Density-matrix bounds for H₂BNCH₂ as it twists about B–C, (8e, 8o)

The model geometry is C2v, with these bond lengths in Å: C–N 1.25; B–N 1.36; C–H1, C–H2 1.10; B–H3, B–H4 1.20. Angles: C–N–B 180°, H1–C–N 122°, H3–B–N 119°. Dihedral: H1–C–B–H3 −90°. From there the two halves turn rigidly about B–C, until the dihedral H1–C–B–H3 is θ = 0°, 20°, 40°, 55°, 70°, 80° and 90°. At each point H is the Coulomb Hamiltonian of 8 electrons in the 8 natural orbitals of a ¹A CASSCF/cc-pVDZ solution, with 7 inner orbitals (5 a, 2 b) kept full. This finite model is defined by its integrals in double precision, and its lower bounds say nothing about the continuum.

Orbitals at 90° (C2 labels; main atomic weights):
1 (a): σ(C–N, B–N); N 2s 58%, B 2p 20%
2 (a): σ(C–N, B–N); N 2p 59%, C 2p 24%
3 (b): π(B–N); N 2p 76%, B 2p 20%
4 (b): π(C–N); N 2p 55%, C 2p 44%
5 (b): π*(C–N); C 2p 53%, N 2p 43%
6 (b): π*(B–N); B 2p 50%, N 2p 19%, non-valence 25%
7 (a): σ*(C–N); N 2s 30%, C 2p 29%, C 2s 21%
8 (a): σ*(B–N); B 2p 32%, B 2s 25%, N 2p 23%

E(θ) is H's lowest singlet eigenvalue, in millihartree (mEh) from −119.323 hartree. The correlation energy will mean its depth below the restricted Hartree–Fock solution of H that is reached from Φ, the closed-shell determinant of these orbitals with most weight in that state. How do the lower bounds hold up along this path, and do MP2 or coupled cluster fall below them?

Energy bounds are rounded outwards (lower ones down, upper ones up), and MP2, CCSD and CCSD(T) energies towards E. The bounds' gaps, and the percentages that follow, come from the printed numbers.

⟨H⟩ is linear in the one- and two-electron density matrices (the moments), so its minimum under conditions that every state obeys is a lower bound, here certified in interval arithmetic. The minimizing moments are called the optimum. With annihilators a, occupations n = a†a and their total N, ⟨B†B⟩ ≥ 0 for any linear combination B of monomials aa (D), a†a† (Q) or a†a (G). For aaa (T1) or a†aa (T2), the three-electron terms cancel in ⟨B†B + BB†⟩ ≥ 0. The moments are spin-invariant, and obey the sum rules ⟨X(N − 8)⟩ = ⟨XS_z⟩ = 0 for X = 1 or a†a.

Full CI gives the trial state Ψ (¹A), which is numerically exact, so the gaps below are the lower bounds' own slack.
θ | natural occupations | weight of Φ | correlation energy | E ≤
0° | 1.99 1.98 1.98 1.95 0.05 0.02 0.02 0.01 | 0.95 | 115 | −55.991
20° | 1.99 1.98 1.97 1.94 0.06 0.02 0.02 0.01 | 0.94 | 121 | −72.637
40° | 1.98 1.98 1.97 1.94 0.06 0.03 0.02 0.02 | 0.94 | 124 | −96.415
55° | 1.98 1.98 1.97 1.94 0.06 0.03 0.02 0.02 | 0.94 | 125 | −110.673
70° | 1.98 1.98 1.97 1.94 0.06 0.03 0.02 0.02 | 0.94 | 125 | −120.310
80° | 1.98 1.98 1.97 1.94 0.06 0.03 0.02 0.02 | 0.94 | 125 | −123.882
90° | 1.98 1.98 1.97 1.94 0.06 0.03 0.02 0.02 | 0.94 | 125 | −125.081

Lower bounds, with each gap as a share of the correlation energy:
θ | DQ | DQG | DQG+T1 | DQG+T1+T2
0° | −760 (612%) | −66.91 (9.5%) | −60.13 (3.6%) | −56.364 (0.32%)
20° | −782 (586%) | −85.68 (11%) | −77.28 (3.8%) | −73.074 (0.36%)
40° | −806 (572%) | −110.28 (11%) | −101.25 (3.9%) | −96.891 (0.38%)
55° | −821 (568%) | −124.71 (11%) | −115.52 (3.9%) | −111.161 (0.39%)
70° | −831 (569%) | −134.41 (11%) | −125.15 (3.9%) | −120.803 (0.39%)
80° | −835 (569%) | −137.99 (11%) | −128.72 (3.9%) | −124.377 (0.40%)
90° | −836 (569%) | −139.19 (11%) | −129.91 (3.9%) | −125.576 (0.40%)
mean seconds | 0.1 | 0.2 | 0.5 | 4.0

Next is the DQG optimum, uncertified. An eigenvalue is the least value of a condition's mean square over B with coefficients of norm 1 (– if above −10⁻⁵).
θ | DQG gap | largest difference from Ψ's occupations | T1 eigenvalue | T2 eigenvalue | gap closed by T1
0° | 10.919 | 0.0069 | −0.0056 | −0.0084 | 62%
20° | 13.043 | 0.0081 | −0.0067 | −0.0090 | 64%
40° | 13.865 | 0.0084 | −0.0069 | −0.0092 | 65%
55° | 14.037 | 0.0082 | −0.0068 | −0.0092 | 65%
70° | 14.10 | 0.0080 | −0.0067 | −0.0091 | 66%
80° | 14.108 | 0.0080 | −0.0066 | −0.0090 | 66%
90° | 14.109 | 0.0079 | −0.0066 | −0.0090 | 66%

At 0°, Ψ has the leading weights |22220000⟩ 0.950, |22202000⟩ 0.016, |21211010⟩ 0.0064 (digits are occupations of that point's natural orbitals, in order). The DQG optimum violates T2, for example on orbitals 1 [σ(B–N)], 3 [N 2p], 6 [partly outer N p] and 8 [σ*(B–N)]. Take B₁ = a†₈↓a₆↑a₁↑ and B₂ = a†₁↓a₃↑a₁↑ (braces are anticommutators).
rounded mean of | Ψ | DQG
{B₁†, B₁} = n₁↑n₆↑(1−n₈↓) + (1−n₁↑)(1−n₆↑)n₈↓ = n₈↓ + n₁↑n₆↑ − n₁↑n₈↓ − n₆↑n₈↓ | 0.0103 | 0.0101
{B₂†, B₂} = n₁↑(1−n₁↓)n₃↑ + (1−n₁↑)n₁↓(1−n₃↑) | 0.0030 | 0.0002
{B₁†, B₂} = [n₁↑ + (1−n₁↑)]a†₁↓a†₆↑a₈↓a₃↑ = a†₁↓a†₆↑a₈↓a₃↑ | −0.0038 | −0.0040
In the last column the cross term's size exceeds the Cauchy–Schwarz limit √(0.0101×0.0002) = 0.0014. For B = B₁ + 2B₂, ⟨B†B + BB†⟩ = 0.0101 + 4×0.0002 − 4×0.0040 = −0.0051, against 0.0071 in Ψ. Alone, this 2×2 block, the better of two tried, gives E ≥ −66.82, closing 0.8% of the gap.

At 90°, where the DQG gap is largest in mEh, Ψ has the leading weights |22220000⟩ 0.938, |22202000⟩ 0.022, |22020200⟩ 0.0071. The DQG optimum violates T1, for example on orbitals 1 [σ(C–N, B–N)], 4 [π(C–N)] and 5 [π*(C–N)]. Take B₁ = a₄↑a₁↓a₁↑ and B₂ = a₅↓a₅↑a₄↑.
rounded mean of | Ψ | DQG
{B₁†, B₁} = n₁↑n₁↓n₄↑ + (1−n₁↑)(1−n₁↓)(1−n₄↑) = 1 − n₁↑ − n₁↓ − n₄↑ + n₁↑n₁↓ + n₁↑n₄↑ + n₁↓n₄↑ | 0.9582 | 0.9611
{B₂†, B₂} = n₄↑n₅↑n₅↓ + (1−n₄↑)(1−n₅↑)(1−n₅↓) | 0.0010 | 0.0010
{B₁†, B₂} = [n₄↑ + (1−n₄↑)]a†₁↑a†₁↓a₅↓a₅↑ = a†₁↑a†₁↓a₅↓a₅↑ | −0.0221 | −0.0561
In the last column the cross term's size exceeds the Cauchy–Schwarz limit √(0.9611×0.0010) = 0.0310. For B = B₁ + 12B₂, ⟨B†B + BB†⟩ = 0.9611 + 144×0.0010 − 24×0.0561 = −0.2413, against 0.5718 in Ψ. Alone, this 2×2 block gives E ≥ −139.10, closing 0.6% of the gap.

That optimum also violates T2, for example on orbitals 2 [σ(C–N, B–N)], 4 [π(C–N)], 5 [π*(C–N)], 7 [σ*(C–N)] and 8 [σ*(B–N)]. Take B₁ = a†₅↓a₈↑a₇↑ and B₂ = a†₄↓a₈↑a₂↑.
rounded mean of | Ψ | DQG
{B₁†, B₁} = (1−n₅↓)n₇↑n₈↑ + n₅↓(1−n₇↑)(1−n₈↑) = n₅↓ − n₅↓n₇↑ − n₅↓n₈↑ + n₇↑n₈↑ | 0.0264 | 0.0285
{B₂†, B₂} = n₂↑(1−n₄↓)n₈↑ + (1−n₂↑)n₄↓(1−n₈↑) | 0.0035 | 0.0003
{B₁†, B₂} = [n₈↑ + (1−n₈↑)]a†₄↓a†₇↑a₅↓a₂↑ = a†₄↓a†₇↑a₅↓a₂↑ | −0.0063 | −0.0082
In the last column the cross term's size exceeds the Cauchy–Schwarz limit √(0.0285×0.0003) = 0.0029. For B = B₁ + 3B₂, ⟨B†B + BB†⟩ = 0.0285 + 9×0.0003 − 6×0.0082 = −0.0180, against 0.0201 in Ψ. Alone, this 2×2 block gives E ≥ −139.15, closing 0.3% of the gap.

MP2, CCSD (iterated from the CISD amplitudes) and CCSD(T) are floating-point values for the same H, on the restricted Hartree–Fock solution that Φ relaxes to.
θ | HOMO–LUMO gap (hartree) | MP2 | CCSD | CCSD(T)
0° | 0.74 | −50.5 | −55.17 | −55.34
20° | 0.72 | −64.1 | −71.69 | −71.92
40° | 0.73 | −86.4 | −95.43 | −95.69
55° | 0.74 | −100.4 | −109.68 | −109.95
70° | 0.75 | −109.9 | −119.32 | −119.59
80° | 0.76 | −113.5 | −122.90 | −123.16
90° | 0.76 | −114.7 | −124.09 | −124.36
All the values shown lie above the upper bounds, and so above E.

One point's lower bound and another's upper bound enclose E(0°) − E(90°), which the trial energies put at 69.09.
conditions | at least | at most | width over that
DQG | −66.91 − (−125.081) = 58.171 | −55.991 − (−139.19) = 83.199 | 36%
DQG+T1 | −60.13 − (−125.081) = 64.951 | −55.991 − (−129.91) = 73.919 | 13%
DQG+T1+T2 | −56.364 − (−125.081) = 68.717 | −55.991 − (−125.576) = 69.585 | 1.3%
DQG+T1+T2 proves that 90° is the lowest of these points in this orbital space, whereas DQG+T1 cannot rule out 70° or 80°.